Frustrating spins 1/2 on a polyhedron of 6 triangles, 2 quadrilaterals and 2 hexagons

All 11 sites have spin s = 1/2. H = Σ J Sᵢ·Sⱼ over 19 bonds:
J = 1 on 1–7, 2–7, 3–4, 3–7, 4–11, 5–6, 5–8, 6–7, 7–8, 7–9, 7–10, 7–11
J = x on 1–2, 1–6, 2–3, 4–5, 8–9, 9–10, 10–11
As x rises from 0, bound the first point x* at which the ground state's total spin changes.

Bounds are rounded outwards (lower ones down, upper ones up), and the intercepts and slopes of the states' lines are rounded up. Percentages come from the printed bounds.

Write H = A + xB. For x ≤ 0, Lieb–Mattis applies to the sublattices {1,2,3,6,8,9,10,11} and {4,5,7}, of spins 8×1/2 = 4 and 3×1/2 = 3/2, so S = 5/2. Let E be the lowest energy with S = 5/2, and F that of the other 5 sectors. Certified diagonalization (<0.1 s) gives, at x = 0:
S | multiplets | energy ≥ | slope ⟨B⟩ ≤
1/2 | 132 | −3.382 | −1.397
3/2 | 165 | −3.827 | −0.005
5/2 | 110 | −4.303 | 1.389
7/2 | 44 | −2.980 | 1.646
9/2 | 10 | −1.542 | 1.750
11/2 | 1 | 2.999 | 1.751

Split B into solvable pieces, with S(…) summing spins:
  0.5 S₁·S(2,6) ≥ −0.5×(1/2)×(1 + 1) = −0.5; likewise S₂·S(1,3), S₉·S(8,10) and S₁₀·S(9,11)
  0.5 S₁·S₆ ≥ −0.5×(1/2)×(1/2 + 1) = −0.375; likewise S₂·S₃, S₈·S₉ and S₁₀·S₁₁
  S₄·S₅ ≥ −(1/2)×(1/2 + 1) = −0.75
Pairs in several pieces get their full J: 2×0.5 = 1 on 1–2, 1–6 (and pairs equivalent by symmetry). So B ≥ −4×0.5 − 4×0.375 − 0.75 = −4.25. By Weyl, F ≥ −3.827 − 4.25x while E's state at x = 0 gives E ≤ −4.302 + 1.389x, so x* ≥ 0.475/5.639 ≥ 0.0842.

E and F are concave, so they lie above their chords and below their states' lines ⟨A⟩ + x⟨B⟩. The spin holds while one of E's lines is under F's chords, and has changed once one of F's lines is under E's chords. A coarse scan first finds the spin changed at x = 0.5, so start there.
x = 0.5: E ≥ −3.682 with line −4.192 + 1.023x, and F ≥ −4.248 (S = 1/2) with line −3.268 − 1.957x.
  −4.302 + 1.389x minus F's chord is −0.475 at 0 and 0.6405 at 0.5, so x* ≥ 0.5×0.475/1.1155 ≥ 0.21.
  −3.268 − 1.957x minus E's chord is 1.035 at 0 and −0.5645 at 0.5, so x* ≤ 0.5×1.035/1.5995 ≤ 0.33.
x = 0.3: E ≥ −3.909 with line −4.275 + 1.224x, and F ≥ −3.901 (S = 3/2) with line −3.774 − 0.419x.
  [0, 0.3] is safe: at worst, at 0.3, −3.907 < −3.901.
  −4.275 + 1.224x minus F's chord is −0.0068 at 0.3 and 0.585 at 0.5, so x* ≥ 0.3 + 0.2×0.0068/0.5918 ≥ 0.3022.
  −3.774 − 0.419x minus E's chord is 0.0093 at 0.3 and −0.3015 at 0.5, so x* ≤ 0.3 + 0.2×0.0093/0.3108 ≤ 0.3060.
x = 0.308: E ≥ −3.8984 with line −4.2733 + 1.2176x, and F ≥ −3.9041 (S = 3/2) with line −3.7722 − 0.4281x.
  −4.2733 + 1.2176x minus F's chord is −0.00702 at 0.3 and 0.0058208 at 0.308, so x* ≥ 0.3 + 0.008×0.00702/0.0128408 ≥ 0.3043.
  −3.7722 − 0.4281x minus E's chord is 0.00837 at 0.3 and −0.0056548 at 0.308, so x* ≤ 0.3 + 0.008×0.00837/0.0140248 ≤ 0.3048.

So 0.3043 ≤ x* ≤ 0.3048. The width is 0.16% of the lower end, and Weyl's bound reached 28% of that end. To first order in x, S = 1/2 would cross at (−3.382 + 4.303)/(1.389 + 1.397) ≈ 0.331. Classical spins start to cant near 0.268. Further diagonalization finds a ground state with S = 3/2 at x = 0.306; S = 1/2 at x = 0.5, 1, 1.5, 2, 3, 5 and 10.